Grand potential of free fermions on the four-dimensional hypercubic lattice with two types of bond at T = 1

The infinite four-dimensional hypercubic lattice has a site at each integer (r₁,r₂,r₃,r₄). Sites that differ by (1,0,0,0) or (0,1,0,0) share a bond of type 1, and those that differ by (0,0,1,0) or (0,0,0,1) share a bond of type 2. Spinless fermions hop with the one-particle matrix h, whose elements are −1 on type 1 and −2 on type 2, with site energies 1 measured from the chemical potential. With Boltzmann's constant 1, bound W = 1/2 − T ln 2 − Ω, where Ω is the grand potential per site.

Bounds are rounded outwards (lower ones down, upper ones up), and the gaps between them come from the printed numbers.

Over h's eigenvalues ε, Ω = ⟨ε⟩/2 − T⟨ln 2cosh(ε/2T)⟩. So W is the mean of g(x) = ln cosh((1/2)√x) over the spectrum of x = h². As a sum of T ln(1 + x/ν²) over Matsubara frequencies ν, g has derivatives of alternating sign. The largest absolute row sum of h is 13, so x ≤ 169.

Summing the squares in a row of hᵏ gives the diagonal of h²ᵏ.
h²: 4×2² + 5×1² = 21; h⁴: 21² + 4×8² + 24×4² + 8×2² + 4×1² = 1117; h⁶: 4×102² + 61² + 4×60² + 28×24² + 52×12² + 4×8² + 20×6² + 12×3² + 4×1² = 84441.

For k = 0, 1, …, the moments mₖ = ⟨xᵏ⟩ begin 1, 21, 1117, 84441, 7765101, 810148561, 92256798481, 11193946175517. The means of (169 − x)xᵏ begin 148, 2432, 104332, 6505428, 502153508, 44658308328.

A Gauss, Radau or Lobatto rule replaces the spectrum by a few weighted nodes with the same moments up to order K, fixing none, one or both ends of x's range as nodes. The others are the roots of a polynomial that is orthogonal under the weight which vanishes at those ends. The rule integrates a Hermite interpolant of g, whose remainder has one sign, so rules with a node at 0 give lower bounds and the others upper bounds.
K = 1: Lobatto gives (148/169) g(0) + (21/169) g(169), so W ≥ 0.721.
   Gauss gives g(21), so W ≤ 1.609.
K = 2: Radau gives (676/1117) g(0) + (441/1117) g(1117/21), so W ≥ 1.166.
   Radau gives 0.9701 g(608/37) + (169/5645) g(169) ≈ 1.3105 + 0.1738, so W ≤ 1.485.
K = 3: Lobatto gives 0.5403 g(0) + 0.4496 g(42.90) + 0.01014 g(169) ≈ 0 + 1.161 + 0.059, so W ≥ 1.220.
   Gauss, from the roots of 169x² − 15246x + 131393, gives 0.83995 g(9.6506) + 0.16005 g(80.562) ≈ 0.7592 + 0.6074, so W ≤ 1.367.
K = 4: Radau, from the roots of 131393x² − 17186631x + 385833834, gives 0.4450 g(0) + 0.48644 g(28.784) + 0.06860 g(102.0) ≈ 0 + 0.9700 + 0.2989, so W ≥ 1.268.
   Radau, from the roots of 595407x² − 44316745x + 308502167, gives 0.78297 g(7.773) + 0.21266 g(66.66) + 0.0043687 g(169) ≈ 0.596 + 0.721 + 0.025, so W ≤ 1.342.

Gaps are relative to the last row's midpoint, W ≈ 1.30.
K | W ≥ | W ≤ | gap/W
5 | 1.282 | 1.321 | 3.0%
6 | 1.293 | 1.314 | 1.6%
7 | 1.296 | 1.309 | 1.0%
8 | 1.2997 | 1.3061 | 0.49%
These rules and 8 exact moments took 0.07 s. The high-temperature series begins 21/8 − 1117/192 + 28147/960 − 14667413/71680 ≈ −178.5, with growing terms. Over a range of T, K = 8 gives:
T | W ≥ | W ≤
4 | 0.585672 | 0.585673
2 | 0.95086 | 0.95098
1 | 1.2997 | 1.3061
1/2 | 1.532 | 1.574
1/4 | 1.654 | 1.739

The derivatives of ½√x tanh(√x/2T) and of √x alternate too. At K = 8, the first gives the energy −1.263 ≤ ⟨H − μN⟩ ≤ −1.230 per site, hence for the entropy s = (⟨H − μN⟩ − Ω)/T, 0.229 ≤ s ≤ 0.270. The second gives −1.42 ≤ Ω ≤ −1.27 at T = 0.